Bounds on ground-state correlations in the Kondo lattice model on the chain at n = 1/4

Spin-½ electrons move on an infinite one-dimensional lattice. Each site i also has a localized spin ½, labelled i′. The bonds are j–(j+1). Each site has two bonds.

  H = −Σ_bonds t T_ij + Σ_sites J_K S_i·S_i′,

with T_ij = Σ_σ (c†_iσ c_jσ + h.c.), n_i = n_i↑ + n_i↓ and S_i the spin at i. Here t = 1 and J_K = −8. There are n = 1/4 electrons per site, and e is the ground-state energy per site. What can be proved about ⟨S_0·S_0′⟩ and ⟨d_0⟩, with d_i = n_i↑ n_i↓, and about other local means, in any ground state averaged over the translations and point symmetries of H?

Bounds and proved ranges are rounded outwards (lower ends down, upper ends up), and a tiny safety margin can shift even round values. Percentages and ratios come from the printed numbers.

Averaging also over spin rotations changes none of the means bounded here. The state's expectation values (moments) have the given density, and obey four more kinds of constraint. Minimizing and maximizing a mean over all symmetric moments that do so is a semidefinite program, whose dual certifies the range.

Positivity: ⟨O†O⟩ ≥ 0 for every O on one bond, and for all linear combinations of the following. Operators are taken from windows: those of radius 0 to 3, counted in bonds, around the site 0 hold 1, 3, 5 and 7 sites. The largest supplies c_i; {b_i, S_i′ c_i}. That of radius 2 supplies S_i; {n_i, n_i², S_i S_i′}; c_i c_i; c†_i c_j; c_i c_j; ñ_i c_j; S_i c_j; c†_i c_j c_j; S_i S_j; c†_i c_j c_k; ñ_i c_l. Here a pair i, j is a bond; a triple i, j, k is any three connected sites; l is two bonds from i; ñ_i = n_i − 1; b_iσ = (2n_i,−σ − 1)c_iσ. Adjoints and all spin components are included, and an index may be primed. These involve 721 moments and give e ≥ −0.9685.

Energy: a ground state lies below every trial state. Uncorrelated sites, filled at random so as to minimize just the on-site terms, have energy −0.5. A Fermi sea among frozen local spins (a net spin of 0.62 per site) gives e ≤ −0.9501. Matrix-product states of bond dimension 12 and 32 give e ≤ −0.9500 and −0.9501, the last with Sᶻ = 5/8 per cell. So the moments' energy is held below −0.9501.

Stationarity: ⟨[H, O]⟩ = 0 for every number-conserving O. A search among O of low degree gave 16 independent equations with no new moments, raising the bound to −0.9684.

Stability: the state is a ground state of H − μN for some chemical potential μ, so ⟨O†[H − μN, O]⟩ ≥ 0. This is imposed for linear combinations of one-site operators from the window of radius 2. Since μ is unknown, they have to conserve N. For Hermitian O it is the sum rule ⟨[O, [H, O]]⟩ ≥ 0, and with X_ij = Σ_σ (c†_iσ c_jσ + h.c.) n_i,−σ:
  O = n_0 gives 2⟨T_01⟩ ≥ 0;
  O = d_0 gives 2⟨X_01⟩ ≥ 0;
  O = Sᶻ_0 gives (16/3)⟨S_0·S_0′⟩ + 0.5⟨T_01⟩ ≥ 0.

The table has the proved ranges as constraints are added, and then as some are weakened again.
constraints | ⟨S_0·S_0′⟩ | ⟨d_0⟩ | seconds
single bonds and energy | 0.0562 to 0.0626 | 0.0000 to 0.0104 | 0.1
positivity and energy | 0.0587 to 0.0626 | 0.0000 to 0.0060 | 5
+ stationarity | 0.0599 to 0.0626 | 0.0000 to 0.0041 | 5
+ stability | 0.0599 to 0.0626 | 0.0000 to 0.0041 | 5
no energy ceiling | −0.0001 to 0.0626 | 0.0000 to 0.1251 | 4
no energy ceiling and no stability | −0.1875 to 0.0626 | 0.0000 to 0.1251 | 4
For ⟨S_0·S_0′⟩, stationarity narrows the range by 31%. With no ceiling it is 23 times as wide, and there stability cuts 75% of the range. For ⟨d_0⟩, stationarity narrows the range by 32%. With no ceiling it is 31 times as wide.

With all constraints, and P_ij = c†_i↑ c†_i↓ c_j↓ c_j↑ + h.c., the proved ranges are these, beside uncertified values.
mean | bonds apart | proved range | best trial state
⟨d_0⟩ | 0 | 0.0000 to 0.0041 | 0.0000
⟨T_01⟩ | 1 | 0.450 to 0.471 | 0.450
⟨T_02⟩ | 2 | 0.310 to 0.436 | 0.318
⟨T_03⟩ | 3 | 0.108 to 0.389 | 0.150
⟨S_0·S_0′⟩ | 0 | 0.0599 to 0.0626 | 0.0625
⟨S_0·S_1⟩ | 1 | −0.013 to 0.006 | 0.003
⟨S_0′·S_1′⟩ | 1 | −0.043 to 0.250 | 0.250
⟨S_0′·S_2′⟩ | 2 | −0.347 to 0.250 | 0.250
⟨S_0·S_2⟩ | 2 | −0.032 to 0.012 | 0.009
⟨S_0·S_3⟩ | 3 | −0.074 to 0.064 | 0.014
⟨S_0′·S_3′⟩ | 3 | −0.685 to 0.250 | 0.250
⟨n_0 n_1⟩ | 1 | 0.000 to 0.029 | 0.012
⟨n_0 n_2⟩ | 2 | 0.009 to 0.052 | 0.037
⟨n_0 n_3⟩ | 3 | 0.000 to 0.099 | 0.057
⟨P_01⟩ | 1 | −0.006 to 0.008 | 0.000
⟨P_02⟩ | 2 | −0.007 to 0.008 | 0.000

The sign of the spin correlation is ferromagnetic for ⟨S_0·S_0′⟩, and left open for ⟨S_0·S_1⟩, ⟨S_0′·S_1′⟩, ⟨S_0′·S_2′⟩, ⟨S_0·S_2⟩, ⟨S_0·S_3⟩ and ⟨S_0′·S_3′⟩. The energy itself is known to 4.1% of the 0.4501 gained over the uncorrelated sites: −0.9684 ≤ e ≤ −0.9501.